Spectral gap of a quantum graph with 14 vertices and 22 wires

The wires are AB, CD, EM, GH of length 1; AC, AE, BC, DE, FI, FL, HJ, JL of length 2; BE, DF, DH, EG, GN, IK, IM, JK, KM, LM of length 3. The Hamiltonian is −d²/dx², with ψ continuous and outgoing slopes that add up to zero at each vertex, so λ₁ = 0. Bound the gap λ₂. How far does it fall when a wire is cut at its midpoint?

Bounds are rounded outwards (lower ones down, upper ones up). Percentages and ratios come from the printed bounds.

Cutting GN disconnects the graph, so rearrangement compares it only with an interval of the same length 50 (Nicaise): λ₂ ≥ π²/2500 ≥ 0.00394.

From above, take ψ linear on each wire, with A = 8, B = 8, C = 7, D = 5, E = 4, F = −6, G = 7, H = 4, I = −10, J = −5, K = −10, L = −7, M = −4, N = 12.

wire | ℓ | ∫ψ′² | ∫ψ | ∫ψ²
AB | 1 | 0 | 8 | 64
AC | 2 | 1/2 | 15 | 338/3
AE | 2 | 8 | 12 | 224/3
BC | 2 | 1/2 | 15 | 338/3
BE | 3 | 16/3 | 18 | 112
CD | 1 | 4 | 6 | 109/3
DE | 2 | 1/2 | 9 | 122/3
DF | 3 | 121/3 | −3/2 | 31
DH | 3 | 1/3 | 27/2 | 61
EG | 3 | 3 | 33/2 | 93
EM | 1 | 64 | 0 | 16/3
FI | 2 | 8 | −16 | 392/3
FL | 2 | 1/2 | −13 | 254/3
GH | 1 | 9 | 11/2 | 31
GN | 3 | 25/3 | 57/2 | 277
HJ | 2 | 81/2 | −1 | 14
IK | 3 | 0 | −30 | 300
IM | 3 | 12 | −21 | 156
JK | 3 | 25/3 | −45/2 | 175
JL | 2 | 2 | −12 | 218/3
KM | 3 | 12 | −21 | 156
LM | 3 | 3 | −33/2 | 93
all | 50 | 1381/6 | −15/2 | 6700/3

With its mean removed, λ₂ ≤ (1381/6)/(6700/3 − (−15/2)²/50) = 5524/53573 ≤ 0.1032.

On all such functions, ∫ψ′² − 0.102∫ψ² has the diagonal (1.83, 1.629, 1.83, 1.861, 2.293, 1.095, 1.429, 1.629, 0.8947, 1.095, 0.694, 1.095, 1.66, 0.2313) and the off-diagonals −1.017 for ℓ = 1, −0.534 for ℓ = 2 and −0.3843 for ℓ = 3. Of its pivots 1.83, 1.06, 1.03, 0.852, −0.494, 1.53, 1.61, 1.63, 0.665, 0.912, 0.343, 0.320, 1.19, 0.0071, one is negative, so these functions' gap exceeds 0.102. The rest of a general ψ vanishes at the vertices, adds its energy without a cross term, and costs at least π²/9. By Cauchy–Schwarz, 1/λ₂ ≤ 1/0.102 + 9/π², so λ₂ ≥ 0.09332. Dividing the wires into equal elements, the same two arguments give:

length | nodes | lower | upper | width/upper | time
1 | 42 | 0.09657 | 0.09754 | 0.99% | 4 ms
1/2 | 92 | 0.09670 | 0.09695 | 0.26% | 8 ms
1/4 | 192 | 0.096739 | 0.096800 | 0.063% | 30 ms
1/8 | 392 | 0.096747 | 0.096763 | 0.017% | 0.2 s

On a wire of length ℓ, a solution of energy k² is fixed by its end values, which allows an exact count. The number of levels below k² is Σ⌊kℓ/π⌋ plus the number of negative Gaussian pivots of the vertex matrix with diagonal Σ cot kℓ and off-diagonals −1/sin kℓ.

Here every kℓ is below π, so only the pivots count.

k | pivots, A to N | count
0.31104 | 5.90, 3.44, 3.33, 2.78, −1.37, 5.16, 5.24, 5.44, 2.15, 2.96, 1.09, 1.08, 4.02, 0.00021 | 1
0.31105 | 5.90, 3.44, 3.33, 2.78, −1.37, 5.16, 5.24, 5.44, 2.15, 2.96, 1.09, 1.08, 4.02, −8.6×10⁻⁵ | 2

The count alone gives 0.0967458 ≤ λ₂ ≤ 0.0967522, and its lower bound is 25 times the first one. The elements' best lower bound is sharper, so in all 0.096747 ≤ λ₂ ≤ 0.0967522.

A cut only removes a constraint, so it cannot raise λ₂. The same count is repeated for each wire that lies on a loop.

cut | trial ψ at its vertices | new λ₂ ≥ | new λ₂ ≤ | change of midpoint
DF | 5, −6 | 0.064434 | 0.064435 | −33%
HJ | 4, −5 | 0.055129 | 0.055130 | −43%
EM | 4, −4 | 0.039658 | 0.039659 | −59%
IM | −10, −4 | 0.084601 | 0.084602 | −13%
KM | −10, −4 | 0.081086 | 0.081087 | −16%
JK | −5, −10 | 0.078691 | 0.078692 | −19%
AE | 8, 4 | 0.086698 | 0.086699 | −10%
BE | 8, 4 | 0.090283 | 0.090285 | −6.7%
FI | −6, −10 | 0.083447 | 0.083448 | −14%
EG | 4, 7 | 0.063662 | 0.063663 | −34%
GH | 7, 4 | 0.055425 | 0.055426 | −43%
LM | −7, −4 | 0.092439 | 0.092440 | −4.5%
CD | 7, 5 | 0.071264 | 0.071265 | −26%
JL | −5, −7 | 0.087596 | 0.087598 | −9.5%
AC | 8, 7 | 0.096623 | 0.096624 | −0.13%
BC | 8, 7 | 0.096341 | 0.096342 | −0.42%
DE | 5, 4 | 0.096439 | 0.096440 | −0.32%
DH | 5, 4 | 0.077806 | 0.077807 | −20%
FL | −6, −7 | 0.096541 | 0.096542 | −0.22%
AB | 8, 8 | 0.096528 | 0.096529 | −0.23%
IK | −10, −10 | 0.096619 | 0.096620 | −0.13%

Among these, the largest fall is 59%, for EM.